A quadrilateral in the magnetic field B = 1.5

The vertices are (0, 0), (3, 0), (5, 4) and (0, 4). Bound the lowest eigenvalue λ₁ of the continuum (−i∇ − A)², with curl A = B and hard walls.

Bounds, including that on |A|, are rounded outwards (lower ones down, upper ones up). Percentages come from the printed bounds.

The flux is 1.5×16/2π = 3.82 quanta. Take A = B(0.1x − 0.5y + 1, 0.5x − 0.1y − 0.7).

corner | A/B | squared
(0, 0) | (1, −0.7) | 1.49
(3, 0) | (1.3, 0.8) | 2.33
(5, 4) | (−0.5, 1.4) | 2.21
(0, 4) | (−1, −1.1) | 2.21

So |A| ≤ 1.53B, and by the triangle inequality no √λₙ moves faster than 1.53 per unit of B. If the bound so carried for level n exceeds Ritz value n − 1, Lehmann–Goerisch restores tight lower bounds below n. Each step thus spends at least one level. At B = 0, where Lehmann–Goerisch starts the chain from Liu's bound on a higher level, 1.2783 ≤ λ₁ ≤ 1.2784. Each row carries one bound to the next field, checks it against the Ritz value below it, and encloses λ₁ there.

at the old B | new B | carried bound | Ritz | λ₁
λ₃₁ ≥ 28.97 | 0.01 | (√28.97 − 0.0153)² ≥ 28.80 | λ₃₀ ≤ 28.22 | 1.278 to 1.279
λ₂₅ ≥ 24.12 | 0.02 | (√24.12 − 0.0153)² ≥ 23.96 | λ₂₄ ≤ 23.07 | 1.278 to 1.279
λ₂₄ ≥ 22.82 | 0.03 | (√22.82 − 0.0153)² ≥ 22.67 | λ₂₃ ≤ 22.23 | 1.278 to 1.279
λ₂₁ ≥ 20.83 | 0.08 | (√20.83 − 0.0765)² ≥ 20.13 | λ₂₀ ≤ 19.43 | 1.279 to 1.280
λ₂₀ ≥ 19.24 | 0.09 | (√19.24 − 0.0153)² ≥ 19.10 | λ₁₉ ≤ 18.88 | 1.280 to 1.281
λ₁₉ ≥ 18.30 | 0.11 | (√18.30 − 0.0306)² ≥ 18.03 | λ₁₈ ≤ 17.62 | 1.281 to 1.282
λ₁₈ ≥ 17.49 | 0.12 | (√17.49 − 0.0153)² ≥ 17.36 | λ₁₇ ≤ 16.94 | 1.281 to 1.282
λ₁₇ ≥ 16.78 | 0.15 | (√16.78 − 0.0459)² ≥ 16.40 | λ₁₆ ≤ 16.14 | 1.283 to 1.284
λ₁₆ ≥ 16.04 | 0.19 | (√16.04 − 0.0612)² ≥ 15.55 | λ₁₅ ≤ 15.29 | 1.287 to 1.288
λ₁₅ ≥ 15.18 | 0.24 | (√15.18 − 0.0765)² ≥ 14.58 | λ₁₄ ≤ 14.41 | 1.292 to 1.293
λ₁₄ ≥ 14.29 | 0.3 | (√14.29 − 0.0918)² ≥ 13.60 | λ₁₃ ≤ 13.49 | 1.300 to 1.301
λ₁₃ ≥ 13.37 | 0.38 | (√13.37 − 0.1224)² ≥ 12.48 | λ₁₂ ≤ 12.42 | 1.313 to 1.314
λ₁₂ ≥ 12.29 | 0.48 | (√12.29 − 0.153)² ≥ 11.24 | λ₁₁ ≤ 11.18 | 1.334 to 1.335
λ₁₁ ≥ 11.12 | 0.53 | (√11.12 − 0.0765)² ≥ 10.61 | λ₁₀ ≤ 10.50 | 1.346 to 1.347
λ₁₀ ≥ 10.46 | 0.55 | (√10.46 − 0.0306)² ≥ 10.26 | λ₉ ≤ 10.21 | 1.352 to 1.353
λ₉ ≥ 10.14 | 0.71 | (√10.14 − 0.2448)² ≥ 8.640 | λ₈ ≤ 8.601 | 1.400 to 1.401
λ₈ ≥ 8.547 | 0.81 | (√8.547 − 0.153)² ≥ 7.675 | λ₇ ≤ 7.556 | 1.436 to 1.437
λ₇ ≥ 7.551 | 0.87 | (√7.551 − 0.0918)² ≥ 7.054 | λ₆ ≤ 6.989 | 1.460 to 1.461
λ₆ ≥ 6.976 | 1.02 | (√6.976 − 0.2295)² ≥ 5.816 | λ₅ ≤ 5.762 | 1.527 to 1.528
λ₅ ≥ 5.754 | 1.14 | (√5.754 − 0.1836)² ≥ 4.906 | λ₄ ≤ 4.824 | 1.586 to 1.587
λ₄ ≥ 4.821 | 1.3 | (√4.821 − 0.2448)² ≥ 3.805 | λ₃ ≤ 3.755 | 1.675 to 1.676
λ₃ ≥ 3.752 | 1.5 | (√3.752 − 0.306)² ≥ 2.660 | λ₂ ≤ 2.528 | 1.79839 to 1.79841

After 22 steps with 461 quintic functions (6.9 s), 1.79839 ≤ λ₁ ≤ 1.79841, a width of 0.0038% of the magnetic shift, which is about 1.79841 − 1.2783 = 0.52011. Also 2.527 ≤ λ₂ ≤ 2.528. The Landau bound λ₁ ≥ B reaches 83% of λ₁, and the diamagnetic bound, which is the field-free 1.2783, reaches 71%. Uncertified, the field-free state has the position covariance C ≈ [0.524, 0.065; 0.065, 0.512], so its shift B² det C/tr C ≈ 0.573 in the best linear gauge is 1.10 times the true one.